The best shape of cluster for the periodic Anderson model on the face-centred cubic lattice at n = 2

Spin-½ electrons move on an infinite three-dimensional lattice. Each site i also has a second orbital, labelled i′. The bond vectors, in the lattice basis, are (1,0,0), (0,1,0), (0,0,1), (1,0,−1), (1,−1,0), (0,1,−1). Each site has twelve bonds.

  H = −Σ_bonds t T_ij + Σ_sites [U₂ d_i′ + ε′ n_i′ − v T_ii′],

with T_ij = Σ_σ (c†_iσ c_jσ + h.c.), n_i = n_i↑ + n_i↓ and d_i = n_i↑ n_i↓. Here t = 1, U₂ = 6, ε′ = −3 and v = 0.5. There are n = 2 electrons per site, and e is the ground-state energy per site.

Which of these clusters of four sites gives the highest lower bound on e? Sites are named by position, so 100 is the site at (1,0,0).
  (a) 010 011 012 101
  (b) 010 011 100 101
  (c) 010 011 100 110
  (d) 000 001 010 100

Bounds are rounded outwards (lower ones down, upper ones up). Gaps come from the printed numbers.

Averaging a ground state over the lattice's symmetries keeps its energy and gives equivalent terms equal means. So if a cluster operator h has the same total coefficient, for each type of term, as one cell of H − μ Σ (n_i + n_i′), then e − 2μ = ⟨h⟩, which is at least the lowest level λ of h over all sectors of particle number and Sᶻ. Each bound has its own best μ, and a cluster's means refer to a mixture of the lowest states of h with the right density. A cell has six bonds, so with the sites numbered as listed, equal weights are:
cluster | bonds | shape | weight of a bond | of a site
(a) | 12 23 24 | star | 2 | 1/4
(b) | 12 13 24 34 | 4-ring | 3/2 | 1/4
(c) | 12 13 14 24 34 | two triangles | 6/5 | 1/4
(d) | 12 13 14 23 24 34 | complete graph | 1 | 1/4

Upper bounds come from trial states. Uncorrelated sites, filled at random so as to minimize just the on-site terms, have energy about −3.3028. A Hartree–Fock state (local spins up to 0.49 per orbital, a net spin of 0.16 per site) gives e ≤ −5.6606. Separate rods holding 5/12 of the bonds, in matrix-product states of bond dimension 50, give e ≤ −4.5291. A gap is the distance from a lower bound to −5.6606, relative to the energy −3.3028 + 5.6606 = 2.3578 gained over the uncorrelated sites.

Each bound is at its best μ. N lists the particle numbers in one optimal mixture, with uncertified probabilities.
cluster | equal weights | optimized weights | gap | N | seconds
(a) | −10.0621 | −9.9670 | 183% | 8 (0.999), others (0.001) | 18
(b) | −9.1259 | −9.1259 | 147% | 8 | 4
(c) | −9.1873 | −8.5138 | 121% | 7 (0.355), 8 (0.280), 9 (0.360), others (0.005) | 13
(d) | −7.7085 | −7.7085 | 87% | 8 | 4

Cluster (d) is best either way. Here a cluster with more bonds always gives the better optimized bound. Reweighting helps (c) most, by 0.6735.

The weights of (a), at μ = 0, round to
  h = −0.5 T_22′ − 6(T_12 + T_23 + T_24)/3 + 6 d_2′ − 3 n_2′.
With 0, 1, 2, … electrons the lowest levels are about 0.00, −3.66, −7.26, −9.967, −9.967, −9.967, −9.967, −9.967, −9.967, −9.967, −9.967, −9.967, −9.967, −9.967, −7.26, −3.66, 0.00. The proved minimum gives e ≥ −9.9670.

The weights of (c), at μ = 1.91, round to
  h = −0.5(T_11′ + T_44′)/2 − 4.87(T_12 + T_13 + T_24 + T_34)/4 − 1.13 T_14 + 6(d_1′ + d_4′)/2 − 4.91(n_1′ + n_4′)/2 − 1.91(n_1 + n_4)/2.
The levels are about 0.00, −3.73, −7.45, −9.92, −12.332, −12.335, −12.335, −12.335, −12.335, −12.335, −12.335, −12.335, −12.13, −11.55, −10.89, −9.26, −7.64. The proved minimum gives e ≥ −12.3351 + 1.91 × 2 = −8.5151. A separate certificate, not shown, has less rounded coefficients, and its own minimum over all particle numbers gives −8.5138.

For (d) the weights, at μ = 2.69, round to
  h = −0.5(T_11′ + T_22′ + T_33′ + T_44′)/4 − 6(T_12 + T_13 + T_14 + T_23 + T_24 + T_34)/6 + 6(d_1′ + d_2′ + d_3′ + d_4′)/4 − 5.69(n_1′ + n_2′ + n_3′ + n_4′)/4 − 2.69(n_1 + n_2 + n_3 + n_4)/4.
The levels are about 0.00, −3.68, −7.36, −8.79, −10.22, −11.65, −13.066, −13.077, −13.088, −13.066, −13.02, −12.64, −12.27, −11.90, −11.52, −11.14, −10.76. The proved minimum gives e ≥ −13.0885 + 2.69 × 2 = −7.7085.

The gap 2.0479 of (d) splits among the terms of H by the difference of their uncertified means:
term | coefficient per site | mean in the bound | in the best trial state | part of the gap
T_ii′ | −0.5 | 0.68936 | 0.21404 | 0.238
T_ij | −6 | 0.92328 | 0.43216 | 2.947
d_i′ | 6 | 0.38926 | 0.00860 | −2.284
n_i′ | −3 | 1.38655 | 1.00410 | 1.147

Two shapes can share H, each adding its own λ. Pairing (d) with (c) gains nothing at this precision. No other pair was tried.

Result: −7.7085 ≤ e ≤ −5.6606, a gap of 87%. The lower bound comes from cluster (d), as worked above.

With U₂ set to zero, the optimized bounds become (a) −10.6158, (b) −10.6034, (c) −10.5690 and (d) −10.5672, so the lead is unchanged.